Gap of a frustration-free condensate with 4 modes

N bosons with annihilators a, b, c, d have the Hamiltonian H/N, where H = B₁†B₁ + B₂†B₂ + B₃†B₃ + B₄†B₄ + B₅†B₅ + B₆†B₆ + B₇†B₇ and
B₁ = a² − 2ab
B₂ = a² − 4b²
B₃ = ac − 2bc
B₄ = ac − bd
B₅ = ad − 2bd
B₆ = 4c² − d²
B₇ = 2cd − d²
Bound the least nonzero level Δ as N → ∞.

All bounds are rounded outwards (lower ones down, upper ones up). The percentage width comes from the printed bounds.

H is a sum of positive terms hᵢⱼ, one for each pair of particles. On monomials in the creation operators it acts by differentiation, and is an integer matrix. It conserves n(c) + n(d). Two particles: H = [[4,−2,−8], [−4,4,0], [−8,0,32]] on a²,ab,b²; H = [[2,0,−2,−1], [0,1,0,−2], [−2,0,4,0], [−1,−2,0,5]] on ac,ad,bc,bd; H = [[32,0,−8], [0,4,−4], [−8,−2,4]] on c²,cd,d². So a pair term has norm at most 34.143.

Upper bounds. A condensate φ on which every B vanishes has zero energy. Move one boson to an eigenvector of the weighted sum of ∇B∇Bᵀ/|φ|². That state is an eigenstate of H/N up to an error of order 1/√N, so each nonzero eigenvalue x is at least Δ. A search for condensates with low x gave these examples. By amplitudes a:b:c:d,
2:1:0:0 has [[20,−40,0,0], [−40,80,0,0], [0,0,4,−2], [0,0,−2,1]]/5, x²(x − 1)(x − 20) = 0, so Δ ≤ 1.
0:0:1:2 has [[6,−12,0,0], [−12,24,0,0], [0,0,80,−40], [0,0,−40,20]]/5, x²(x − 6)(x − 20) = 0, so Δ ≤ 6.
12:6:1:2 has [[726,−1452,12,−6], [−1452,2904,−24,12], [12,−24,224,−112], [−6,12,−112,56]]/185, x²(1369x² − 28934x + 40620) = 0, so Δ ≤ 1.513.
2:1:1:2 has [[26,−52,2,−1], [−52,104,−4,2], [2,−4,84,−42], [−1,2,−42,21]]/10, x²(4x² − 94x + 545) = 0, so Δ ≤ (47 − √29)/4 ≤ 10.41.
2:1:2:4 has [[44,−88,4,−2], [−88,176,−8,4], [4,−8,324,−162], [−2,4,−162,81]]/25, x²(5x² − 125x + 712) = 0, so Δ ≤ 8.779.

Lower bounds. H² sums products of pair terms that coincide (≥ 0), share one particle (T) or are disjoint (R ≥ 0). If T + tR ≥ κH for n particles and some fixed t, averaging over the n-subsets of N particles gives T + tR(n − 3)/(N − 3) ≥ κH(N − 2)/(n − 2). For large N the left side is at most H², so Δ ≥ κ/(n − 2). For n = 3, κ is the least generalized eigenvalue away from the zero mode. On the classes of connected states on which H acts, leaving out repeated spectra:
a³,a²b,ab²,b³: H = [[12,−4,−8,0], [−12,12,−4,−24], [−24,−4,40,0], [0,−8,0,96]], T = [[120,−32,−112,96], [−96,264,−112,−1728], [−336,−112,672,0], [96,−576,0,6144]], 3κ³ − 270κ² + 5400κ − 28000 = 0, κ = 8.342
a²c,a²d,abc,abd,b²c,b²d: H = [[8,0,−4,−1,−8,0], [0,6,0,−4,0,−8], [−8,0,10,0,−4,−2], [−2,−8,0,10,0,−4], [−8,0,−2,0,40,0], [0,−8,−1,−2,0,42]], T = [[56,4,−28,−11,−80,12], [4,34,8,−20,0,−80], [−56,16,89,8,−144,−90], [−22,−40,8,83,16,−152], [−80,0,−72,8,544,0], [12,−80,−45,−76,0,690]], 693κ⁵ − 31346κ⁴ + 488468κ³ − 2965490κ² + 4706975κ + 8422500 = 0, κ = −1.019
ac²,acd,ad²,bc²,bcd,bd²: H = [[36,0,−8,−4,−1,0], [0,7,−4,0,−4,−2], [−8,−2,6,0,0,−4], [−4,0,0,40,0,−8], [−2,−4,0,0,13,−4], [0,−1,−4,−8,−2,14]], T = [[272,2,−48,−280,−42,68], [4,37,−16,16,−52,4], [−48,−8,26,64,24,−52], [−280,8,64,552,2,−144], [−84,−52,48,4,121,−72], [68,2,−52,−144,−36,138]], κ = 0.6011
That proves nothing.
For n = 4, t = 1, κ is the least generalized eigenvalue away from the zero mode. On the classes of connected states on which H acts, leaving out repeated spectra:
a⁴,a³b,a²b²,ab³,b⁴: H = [[24,−6,−8,0,0], [−24,24,−8,−24,0], [−48,−12,52,−6,−48], [0,−24,−4,108,0], [0,0,−8,0,192]], T + R = [[576,−144,−272,192,384], [−576,1056,−288,−2256,384], [−1632,−432,2320,−720,−9984], [768,−2256,−480,8928,0], [384,96,−1664,0,30720]], κ = 21.02
the 8 states connected to a³c: κ = 0.2739
the 9 states connected to a²c²: κ = 1.909
the 8 states connected to ac³: κ = 8.760
So Δ ≥ 0.136.

Lower bounds on Δ as n grows. Knabe's version uses only the n-particle gap ε and the pair term's norm, and the other columns are κ/(n − 2):
n | largest matrix | gap ε of H ≥ | Knabe (ε − 34.143)/(n − 2) | t = 0 | t = 1 | t = 100 | seconds
3 | 6 | 1.885 | none | fails (≈ −1.0) | fails (≈ −1.0) | fails (≈ −1.0) | 0.02
4 | 9 | 2.915 | none | 0.0994 | 0.136 | 0.306 | 0.06
5 | 12 | 3.927 | none | 0.456 | 0.496 | 0.581 | 0.07
7 | 20 | 5.936 | none | 0.714 | 0.737 | 0.766 | 0.09
10 | 36 | 8.94 | none | 0.839 | 0.849 | 0.859 | 0.1
15 | 72 | 13.94 | none | 0.908 | 0.912 | 0.915 | 0.3
25 | 182 | 23.94 | none | 0.950 | 0.952 | 0.953 | 2

So 0.953 ≤ Δ ≤ 1, a width of 4.7% of the upper bound. A worst state (uncertified) at n = 25, t = 100 has mean composition 77:19:3:1%, against 80:20:0:0% for the best condensate above.